Mean-field theory and entanglement in the transverse-field Ising model on a hexagon

Each site has a spin ½ with Pauli matrices X, Y, Z, and a string is a product of these. Is the lowest energy of a product of single-site states also a lower bound on the lowest eigenvalue E₀?
  (a) H = Z₁Z₂ + Z₁Z₆ + Z₂Z₃ + Z₃Z₄ + Z₄Z₅ + Z₅Z₆ − X₁ − X₂ − 5X₃ − X₄ − X₅ − 5X₆
  (b) H = Z₁Z₂ + Z₁Z₆ + Z₂Z₃ + Z₃Z₄ + Z₄Z₅ + Z₅Z₆ − 2X₁ − 2X₂ − 2X₃ − 2X₄ − 2X₅ − 2X₆

Bounds are rounded outwards (lower ones down, upper ones up). Percentages come from the rounded numbers as printed.

(a) Such a product, with Bloch vectors (xᵢ, yᵢ, zᵢ), has the energy E = z₁z₂ + z₁z₆ + z₂z₃ + z₃z₄ + z₄z₅ + z₅z₆ − x₁ − x₂ − 5x₃ − x₄ − x₅ − 5x₆. Each vector has length at most 1, so with one Lagrange multiplier for each site,
  L = (3/2)(x₁² + z₁²) + (3/2)(x₂² + z₂²) + (11/2)(x₃² + z₃²) + (3/2)(x₄² + z₄²) + (3/2)(x₅² + z₅²) + (11/2)(x₆² + z₆²) ≤ 17,
and completing the squares gives
  2E + L + 388/33 = (1/6)(3x₁ − 2)² + (1/6)(3x₂ − 2)² + (1/6)(3x₄ − 2)² + (1/6)(3x₅ − 2)² + (1/22)(11x₃ − 10)² + (1/22)(11x₆ − 10)² + (1/6)(3z₁ + 2z₂ + 2z₆)² + (1/6)(2z₃ + 3z₄ + 2z₅)² + (1/30)(5z₂ + 6z₃ − 4z₆)² + (1/30)(−4z₃ + 5z₅ + 6z₆)² + (1/310)(31z₃ + 16z₆)² + (141/62)z₆².
So every product of single-site states, and every mixture of them, has E ≥ −(17 + 388/33)/2 = −949/66 ≥ −14.3788.

Now allow entanglement, and take these blocks side by side (unnormalized, with Z = 1 on ↑):
  3|↑↑↑⟩ + 4|↑↑↓⟩ + 6|↑↓↑⟩ + 5|↑↓↓⟩ + 5|↓↑↑⟩ + 6|↓↑↓⟩ + 4|↓↓↑⟩ + 3|↓↓↓⟩ on sites 1, 2 and 3, with ⟨X₁⟩ = 39/43, ⟨Z₁⟩ = ⟨Z₃⟩ = 0, ⟨X₂⟩ = 38/43, ⟨X₃⟩ = 42/43, ⟨Z₁Z₂⟩ = −18/43, ⟨Z₂Z₃⟩ = −9/43
  3|↑↑↑⟩ + 4|↑↑↓⟩ + 6|↑↓↑⟩ + 5|↑↓↓⟩ + 5|↓↑↑⟩ + 6|↓↑↓⟩ + 4|↓↓↑⟩ + 3|↓↓↓⟩ on sites 4, 5 and 6, with ⟨X₄⟩ = 39/43, ⟨Z₄⟩ = ⟨Z₆⟩ = 0, ⟨X₅⟩ = 38/43, ⟨X₆⟩ = 42/43, ⟨Z₄Z₅⟩ = −18/43, ⟨Z₅Z₆⟩ = −9/43
A term's mean is the product of its parts' means in the blocks. This gives ⟨H⟩ = −18/43 − 9/43 − 18/43 − 9/43 − 39/43 − 38/43 − 5·(42/43) − 39/43 − 38/43 − 5·(42/43) = −628/43 ≤ −14.6046. That is 1.6% deeper than the bound on products. So mean-field theory gives no lower bound, and every ground state is entangled.

On any set of mutually anticommuting strings P, Σ⟨P⟩² ≤ 1, because the operator Σ⟨P⟩P has the mean Σ⟨P⟩² and squares to that same number. These inequalities can be added with weights. The weighted sets
  2 × {Z₁Z₂, X₁}
  2 × {Z₁Z₂, X₂}
  5 × {Z₂Z₃, X₃}
  5 × {Z₃Z₄, X₃}
  2 × {Z₄Z₅, X₄}
  2 × {Z₄Z₅, X₅}
  5 × {Z₁Z₆, X₆}
  5 × {Z₅Z₆, X₆}
add up to 4⟨Z₁Z₂⟩² + 5⟨Z₁Z₆⟩² + 5⟨Z₂Z₃⟩² + 5⟨Z₃Z₄⟩² + 4⟨Z₄Z₅⟩² + 5⟨Z₅Z₆⟩² + 2⟨X₁⟩² + 2⟨X₂⟩² + 10⟨X₃⟩² + 2⟨X₄⟩² + 2⟨X₅⟩² + 10⟨X₆⟩² ≤ 28. By Cauchy–Schwarz, with each squared coupling divided by its coefficient in that sum,
  ⟨H⟩² ≤ 28·(1/4 + 1/5 + 1/5 + 1/5 + 1/4 + 1/5 + 1/2 + 1/2 + 25/10 + 1/2 + 1/2 + 25/10) = 1162/5,
so all states have ⟨H⟩ ≥ −15.2447.

Hence −15.2447 ≤ E₀ ≤ −14.6046, a gap of 4.4% of the trial energy's depth below the spectrum's mean (at 0). Numerically (uncertified) E₀ ≈ −14.8367, so the lower bound has 64% of the slack.

(b) Here E = z₁z₂ + z₁z₆ + z₂z₃ + z₃z₄ + z₄z₅ + z₅z₆ − 2x₁ − 2x₂ − 2x₃ − 2x₄ − 2x₅ − 2x₆. With
  L = 2(x₁² + z₁²) + 2(x₂² + z₂²) + 2(x₃² + z₃²) + 2(x₄² + z₄²) + 2(x₅² + z₅²) + 2(x₆² + z₆²) ≤ 12,
we have
  2E + L + 12 = 2(x₁ − 1)² + 2(x₂ − 1)² + 2(x₃ − 1)² + 2(x₄ − 1)² + 2(x₅ − 1)² + 2(x₆ − 1)² + (1/2)(2z₁ + z₂ + z₆)² + (1/2)(z₂ + 2z₃ + z₄)² + (1/4)(2z₂ − z₄ − z₆)² + (1/2)(z₄ + 2z₅ + z₆)² + (3/4)(z₄ − z₆)².
So every product of single-site states has E ≥ −(12 + 12)/2 = −12.

Now allow entanglement, and take these blocks side by side:
  3|↑↑↑⟩ + 4|↑↑↓⟩ + 5|↑↓↑⟩ + 4|↑↓↓⟩ + 4|↓↑↑⟩ + 5|↓↑↓⟩ + 4|↓↓↑⟩ + 3|↓↓↓⟩ on sites 1, 2 and 3, with ⟨X₁⟩ = ⟨X₃⟩ = 32/33, ⟨Z₁⟩ = ⟨Z₃⟩ = 0, ⟨X₂⟩ = 31/33, ⟨Z₁Z₂⟩ = ⟨Z₂Z₃⟩ = −8/33
  3|↑↑↑⟩ + 4|↑↑↓⟩ + 5|↑↓↑⟩ + 4|↑↓↓⟩ + 4|↓↑↑⟩ + 5|↓↑↓⟩ + 4|↓↓↑⟩ + 3|↓↓↓⟩ on sites 4, 5 and 6, with ⟨X₄⟩ = ⟨X₆⟩ = 32/33, ⟨Z₄⟩ = ⟨Z₆⟩ = 0, ⟨X₅⟩ = 31/33, ⟨Z₄Z₅⟩ = ⟨Z₅Z₆⟩ = −8/33
This gives ⟨H⟩ = −8/33 − 8/33 − 8/33 − 8/33 − 2·(32/33) − 2·(31/33) − 2·(32/33) − 2·(32/33) − 2·(31/33) − 2·(32/33) = −412/33 ≤ −12.4848. That is 4.0% deeper than the bound on products, so the ground state is entangled.

The weighted sets
  1 × {Z₁Z₂, X₁}
  1 × {Z₂Z₃, X₂}
  1 × {Z₃Z₄, X₃}
  1 × {Z₄Z₅, X₄}
  1 × {Z₁Z₆, X₆}
  1 × {Z₅Z₆, X₅}
add up to ⟨Z₁Z₂⟩² + ⟨Z₁Z₆⟩² + ⟨Z₂Z₃⟩² + ⟨Z₃Z₄⟩² + ⟨Z₄Z₅⟩² + ⟨Z₅Z₆⟩² + ⟨X₁⟩² + ⟨X₂⟩² + ⟨X₃⟩² + ⟨X₄⟩² + ⟨X₅⟩² + ⟨X₆⟩² ≤ 6. By Cauchy–Schwarz,
  ⟨H⟩² ≤ 6·(1 + 1 + 1 + 1 + 1 + 1 + 4 + 4 + 4 + 4 + 4 + 4) = 180,
so all states have ⟨H⟩ ≥ −6√5 ≥ −13.4165.

Hence −13.4165 ≤ E₀ ≤ −12.4848, a gap of 7.5% of the trial energy's depth below the spectrum's mean (at 0). Numerically E₀ ≈ −12.7694, so the lower bound has 69% of the slack.